A wire network of seven cells at flux 1/12 per square

1 1 · · ·
1 1 1 2 3
4 5 1 2 ·
6 6 6 7 ·

Equal digits mark the unit squares of one cell, and thin wires follow the cells' outlines. With f = 1/12 flux quanta per square, bound the lowest eigenvalue λ of (−i d/ds − a)², where a is the vector potential along a wire and junctions are Kirchhoff. In a superconductor, λ sets the Little–Parks shift of Tc.

Bounds are rounded outwards (lower ones down, upper ones up). Percentages come from the printed bounds.

From the picture's lower left corner, the junctions are at A(3, 3), B(4, 3), C(0, 2), D(1, 2), E(4, 2), F(0, 1), G(1, 1), H(2, 1), I(3, 1), J(4, 1), K(3, 0). A ring of length P whose flux is δ from an integer costs at least (2πδ/P)². Share out each wire's kinetic energy among rings:

cells enclosed | wires | P | flux | level | share | share×level ≥
1 | AC AI CD DH HI | 12 | 1/2 | π²/144 | 1/5 | 0.0137
3 | BE BE′ | 4 | 1/12 | π²/576 | 7/10 | 0.0119
4 | CD CF DG FG | 4 | 1/12 | π²/576 | 1/5 | 0.0034
5 | DG DH GH | 4 | 1/12 | π²/576 | 1/5 | 0.0034
7 | IJ IK JK | 4 | 1/12 | π²/576 | 3/5 | 0.0102
1, 2 | AB AC BE CD DH EJ HI IJ | 14 | 2/3 | π²/441 | 1/10 | 0.0022
1, 4 | AC AI CF DG DH FG HI | 14 | 7/12 | 25π²/7056 | 1/10 | 0.0034
1, 5 | AC AI CD DG GH HI | 12 | 7/12 | 25π²/5184 | 1/10 | 0.0047
2, 3 | AB AI BE′ EJ IJ | 8 | 1/4 | π²/256 | 1/5 | 0.0077
4, 5 | CD CF DH FG GH | 6 | 1/6 | π²/324 | 1/5 | 0.0060
5, 6 | DG DH FG FK HI IK | 10 | 1/3 | π²/225 | 1/10 | 0.0043
2, 3, 7 | AB AI BE′ EJ IK JK | 10 | 1/3 | π²/225 | 1/10 | 0.0043
2, 6, 7 | AB AI BE EJ FG FK GH HI JK | 14 | 1/2 | π²/196 | 1/5 | 0.0100
4, 5, 6 | CD CF DH FK HI IK | 10 | 5/12 | π²/144 | 1/10 | 0.0068
4, 6, 7 | CD CF DG FK GH HI IJ JK | 12 | 5/12 | 25π²/5184 | 1/10 | 0.0047

No wire's shares may exceed 1 in all, and each wire collects share×level from every ring through it. The phase θ is for later.

wire | cells beside it | ℓ | θ = 2πf∫x dy | share used | cost per probability
AB | 2 | 1 | 0 | 3/5 | 0.0022 + 0.0077 + 0.0043 + 0.0100 = 0.0242
AC | 1 | 6 | π/3 | 1/2 | 0.0137 + 0.0022 + 0.0034 + 0.0047 = 0.0240
AI | 1, 2 | 2 | −π | 9/10 | 0.0137 + 0.0034 + 0.0047 + 0.0077 + 0.0043 + 0.0100 = 0.0438
BE | 2, 3 | 1 | −2π/3 | 1 | 0.0119 + 0.0022 + 0.0100 = 0.0241
BE′ | 3 | 3 | −5π/6 | 1 | 0.0119 + 0.0077 + 0.0043 = 0.0239
CD | 1, 4 | 1 | 0 | 1 | 0.0137 + 0.0034 + 0.0022 + 0.0047 + 0.0060 + 0.0068 + 0.0047 = 0.0415
CF | 4 | 1 | 0 | 7/10 | 0.0034 + 0.0034 + 0.0060 + 0.0068 + 0.0047 = 0.0243
DG | 4, 5 | 1 | −π/6 | 4/5 | 0.0034 + 0.0034 + 0.0034 + 0.0047 + 0.0043 + 0.0047 = 0.0239
DH | 1, 5 | 2 | −π/3 | 1 | 0.0137 + 0.0034 + 0.0022 + 0.0034 + 0.0060 + 0.0043 + 0.0068 = 0.0398
EJ | 2 | 1 | −2π/3 | 3/5 | 0.0022 + 0.0077 + 0.0043 + 0.0100 = 0.0242
FG | 4, 6 | 1 | 0 | 4/5 | 0.0034 + 0.0034 + 0.0060 + 0.0043 + 0.0100 = 0.0271
FK | 6 | 4 | 0 | 1/2 | 0.0043 + 0.0100 + 0.0068 + 0.0047 = 0.0258
GH | 5, 6 | 1 | 0 | 4/5 | 0.0034 + 0.0047 + 0.0060 + 0.0100 + 0.0047 = 0.0288
HI | 1, 6 | 1 | 0 | 1 | 0.0137 + 0.0022 + 0.0034 + 0.0047 + 0.0043 + 0.0100 + 0.0068 + 0.0047 = 0.0498
IJ | 2, 7 | 1 | 0 | 1 | 0.0102 + 0.0022 + 0.0077 + 0.0047 = 0.0248
IK | 6, 7 | 1 | −π/2 | 9/10 | 0.0102 + 0.0043 + 0.0043 + 0.0068 = 0.0256
JK | 7 | 2 | −2π/3 | 1 | 0.0102 + 0.0043 + 0.0100 + 0.0047 = 0.0292

The cheapest wire bounds the whole, so λ ≥ 0.0239, set by BE′ and DG. From above, London's trial state has constant modulus. If its phase winds (1, 0, 0, 0, 0, 0, 0) times around the cells, its loop currents 2πj obey Kirchhoff's equations, with lengths as resistances and winding − flux as the source:

12j₁ − 2j₂ − j₄ − 2j₅ − j₆ = 1 − 1/2
−2j₁ + 6j₂ − j₃ − j₇ = −1/6
−j₂ + 4j₃ = −1/12
−j₁ + 4j₄ − j₅ − j₆ = −1/12
−2j₁ − j₄ + 4j₅ − j₆ = −1/12
−j₁ − j₄ − j₅ + 8j₆ − j₇ = −1/4
−j₂ − j₆ + 4j₇ = −1/12

Thus j ≈ (0.026684, −0.029976, −0.028327, −0.030305, −0.024968, −0.039602, −0.038228), and Σj×(right side) ≈ 0.038391. Times 4π², over the total length 30, this gives λ ≤ 0.05053. The windings (0, 0, 0, 0, 0, 0, 0) give the next-lowest value, 0.1257.

Solving on each wire gives an exact count. The levels below k² number Σ⌊kℓ/π⌋ plus the negative pivots of the Hermitian matrix with diagonal Σ cot kℓ and off-diagonals −Σexp(iθ)/sin kℓ.

Here every kℓ is below π, so only the pivots count.

k | pivots, A to K | count
0.2199 | 6.86, 7.17, 8.98, 8.73, 5.08, 6.78, 6.23, 4.49, 10.3, 4.19, 0.0053 | 0
0.22 | 6.85, 7.17, 8.98, 8.73, 5.08, 6.78, 6.23, 4.48, 10.3, 4.19, −0.0015 | 1

The count gives 0.048356 ≤ λ ≤ 0.048400. The rings reach 49% of that upper bound, and London's exceeds it by 4.4%.

The three methods at this and other fields:

flux f | rings' bound, best shares | λ | London's bound | windings
1/20 | 0.0200 | 0.0382 to 0.0383 | 0.0453 | (0, 0, 0, 0, 0, 0, 0)
1/12 | 0.0253 | 0.048356 to 0.048400 | 0.0506 | (1, 0, 0, 0, 0, 0, 0)
1/10 | 0.0333 | 0.0560 to 0.0561 | 0.0618 | (1, 0, 0, 0, 0, 0, 0)
1/5 | 0.0362 | 0.101 to 0.102 | 0.136 | (1, 1, 0, 0, 0, 1, 0)
3/10 | 0.0371 | 0.113 to 0.114 | 0.159 | (2, 1, 0, 0, 0, 1, 0)
2/5 | 0.0359 | 0.131 to 0.132 | 0.267 | (2, 1, 0, 0, 1, 1, 0)
1/2 | 0.0589 | 0.130 to 0.131 | 0.323 | (3, 1, 0, 0, 1, 1, 1)